One electron on the bare nuclei of C₂H₂F₂O (SMILES O=CC(F)F)

The 7 nuclei of C₂H₂F₂O are fixed by this idealized Z-matrix, in bohr and degrees:
O1
C2 O1 2.3
C3 C2 2.85 O1 125
F4 C3 2.55 C2 111 O1 −120
F5 C3 2.55 C2 111 O1 120
H6 C2 2.1 O1 121 C3 180
H7 C3 2.05 C2 111 O1 0
One nonrelativistic electron in ℝ³ has H = −½Δ − Σ Zᵢ/rᵢ in atomic units. We enclose the deepest levels of this ion, C₂H₂F₂O³⁹⁺.

Bounds are rounded outwards (lower ones down, upper ones up). Percentages come from the printed numbers.

Near a nucleus Z, the other 6 attract by Φ + U₁ + U₂ + …, where the multipole Uₗ has the angular mean square (Mₗrˡ)²/(2l+1), so M₁ is the field. Its 1s level should be near e = −Z²/2 − Φ. Distances are shown rounded, but all sums use them unrounded.
O1: Φ = 6/2.3 + 6/4.58 + 2×9/6.29 + 1/3.83 + 1/4.90 ≈ 7.248, so e ≈ −39.248. The fields, 1.1 from C2, 0.29 from C3, 0.23 from F4, 0.23 from F5 and 2 more, combine to M₁ = 1.89; M₂ = 0.594 and M₃ = 0.224.
C2: Φ = 8/2.3 + 6/2.85 + 2×9/4.45 + 1/2.1 + 1/4.06 ≈ 10.348, so e ≈ −28.348. The fields, 1.5 from O1, 0.74 from C3, 0.45 from F4, 0.45 from F5 and 2 more, combine to M₁ = 1.01; M₂ = 0.776 and M₃ = 0.372.
C3: Φ = 8/4.58 + 6/2.85 + 2×9/2.55 + 1/4.17 + 1/2.05 ≈ 11.640, so e ≈ −29.640. The fields, 1.4 from F4, 1.4 from F5, 0.74 from C2, 0.38 from O1 and 2 more, combine to M₁ = 0.941; M₂ = 0.426 and M₃ = 0.450.
F4 and F5: Φ = 8/6.29 + 6/4.45 + 6/2.55 + 9/4.12 + 1/5.11 + 1/3.73 ≈ 7.619, so e ≈ −48.119. The fields at F4, 0.92 from C3, 0.53 from F5, 0.30 from C2, 0.20 from O1 and 2 more, combine to M₁ = 1.85; M₂ = 0.487 and M₃ = 0.149.

Cutting space into disjoint balls and their exterior, with Neumann conditions, lowers every level. For a nucleus alone in a ball of radius d, the slopes of hydrogen's regular s and p solutions at Zd give floors, in units of Z²: F (d = 1.1) has its first two levels above −0.501×81 and −0.142×81; O (d = 1) has its first two levels above −0.501×64 and −0.159×64; C (d = 0.8) has its first two levels above −0.509×36 and −0.193×36; H (d = 0.5) has no level under −3.056. In C3's ball the others attract by at most Σ Z/(distance − 0.8) ≈ 8/3.78 + 6/2.05 + 2×9/1.75 + 1/3.37 + 1/1.25, which rounds up to 16.5. The exterior's potential is harmonic, so it is lowest on some ball's surface. For each ball, here are that attraction, the floors under its first two levels, and the floor under the potential on its surface.
ball | others | first | second | surface
O1 | 10.4 | −42.5 | −20.6 | −18.4
C2 | 14.3 | −32.7 | −21.3 | −21.8
C3 | 16.5 | −34.9 | −23.5 | −24.0
F4, F5 | 11.1 | −51.7 | −22.7 | −19.3
H7 (the worst H) | 13.2 | −16.3 | – | −15.2
So at most 5 levels lie under ρ = −24, set by C3's surface, and the ground energy is at least −51.7, against −800 for the united atom.

With that count, Temple's lower bound lies about σ²/(−24 − e) under the energy of a trial function with variance σ². A plain 1s has σ² ≈ M₁²/Z² + 9M₂²/2Z⁴ + 45M₃²/Z⁶. The factor 1 + Σ Uₗ(1/(lZ²) + r/((l+1)Z)), over l ≤ L, cancels those multipoles and gains about 9M₁²/4Z⁴ + 15M₂²/2Z⁶ + 525M₃²/8Z⁸.
O1: σ² ≈ 1.89²/64 + 0.594²/910 + 0.224²/5825 ≈ 0.056, and with every remainder bounded it is at most 0.056, costing 0.056/15.2 = 0.0037. Polarizing gains 0.0020 + 1.0×10⁻⁵ + 2.0×10⁻⁷, and leaves σ² ≤ 0.00057, 4.5×10⁻⁵, 3.2×10⁻⁵ for L = 1, 2, 3.
C2: σ² ≈ 1.01²/36 + 0.776²/288 + 0.372²/1037 ≈ 0.031, and with every remainder bounded it is at most 0.032, costing 0.032/4.35 = 0.0074. Polarizing gains 0.0018 + 9.7×10⁻⁵ + 5.4×10⁻⁶, and leaves σ² ≤ 0.0024, 0.00025, 6.4×10⁻⁵ for L = 1, 2, 3.
C3: σ² ≈ 0.941²/36 + 0.426²/288 + 0.450²/1037 ≈ 0.025, and with every remainder bounded it is at most 0.026, costing 0.026/5.64 = 0.0046. Polarizing gains 0.0015 + 2.9×10⁻⁵ + 7.9×10⁻⁶, and leaves σ² ≤ 0.00087, 0.00030, 5.2×10⁻⁵ for L = 1, 2, 3.
F4 and F5: σ² ≈ 1.85²/81 + 0.487²/1458 + 0.149²/11810 ≈ 0.042, and with every remainder bounded it is at most 0.043, costing 0.043/24.1 = 0.0018. Polarizing gains 0.0012 + 3.3×10⁻⁶ + 3.4×10⁻⁸, and leaves σ² ≤ 0.00023, 1.4×10⁻⁵, 1.1×10⁻⁵ for L = 1, 2, 3.

Lehmann's method treats the 5 functions together: if (H−λ)(H−ρ) is negative on the span of m of them, m levels lie between λ and ρ. Terms between sites are bounded by Cauchy–Schwarz. This and Ritz's upper bounds take 0.5 s of interval arithmetic. The table has each level's enclosure without polarization, its widths before rounding as L grows, and the best enclosure.
level | near | L=0 | widths at L=1, 2, 3 | best | width/Φ
1 | F4/F5 | [−48.1207, −48.1188] | 9×10⁻⁶, 5×10⁻⁷, 4×10⁻⁷ | [−48.1200583, −48.1200578] | 7×10⁻⁶%
2 | F4/F5 | [−48.1207, −48.1188] | 9×10⁻⁶, 5×10⁻⁷, 4×10⁻⁷ | [−48.1200583, −48.1200578] | 7×10⁻⁶%
3 | O1 | [−39.2514, −39.2476] | 4×10⁻⁵, 3×10⁻⁶, 2×10⁻⁶ | [−39.249618, −39.249615] | 4×10⁻⁵%
4 | C3 | [−29.6448, −29.6401] | 0.0002, 5×10⁻⁵, 1×10⁻⁵ | [−29.641766, −29.641755] | 9×10⁻⁵%
5 | C2 | [−28.3548, −28.3475] | 0.0005, 6×10⁻⁵, 2×10⁻⁵ | [−28.34945, −28.34942] | 0.0003%

F4 and F5, 4.12 apart, have an element of H − e of at most 2×10⁻⁹ between their functions. Levels 1 and 2 aren't resolved, and differ by at most 5.0×10⁻⁷. The C levels spread over at least 1.29, from C3 up to C2. To more digits O1's e is in [−39.2476458, −39.2476457], so level 3 lies between 0.00196 and 0.00198 below it. The balls' −51.7 was 7.4% too low.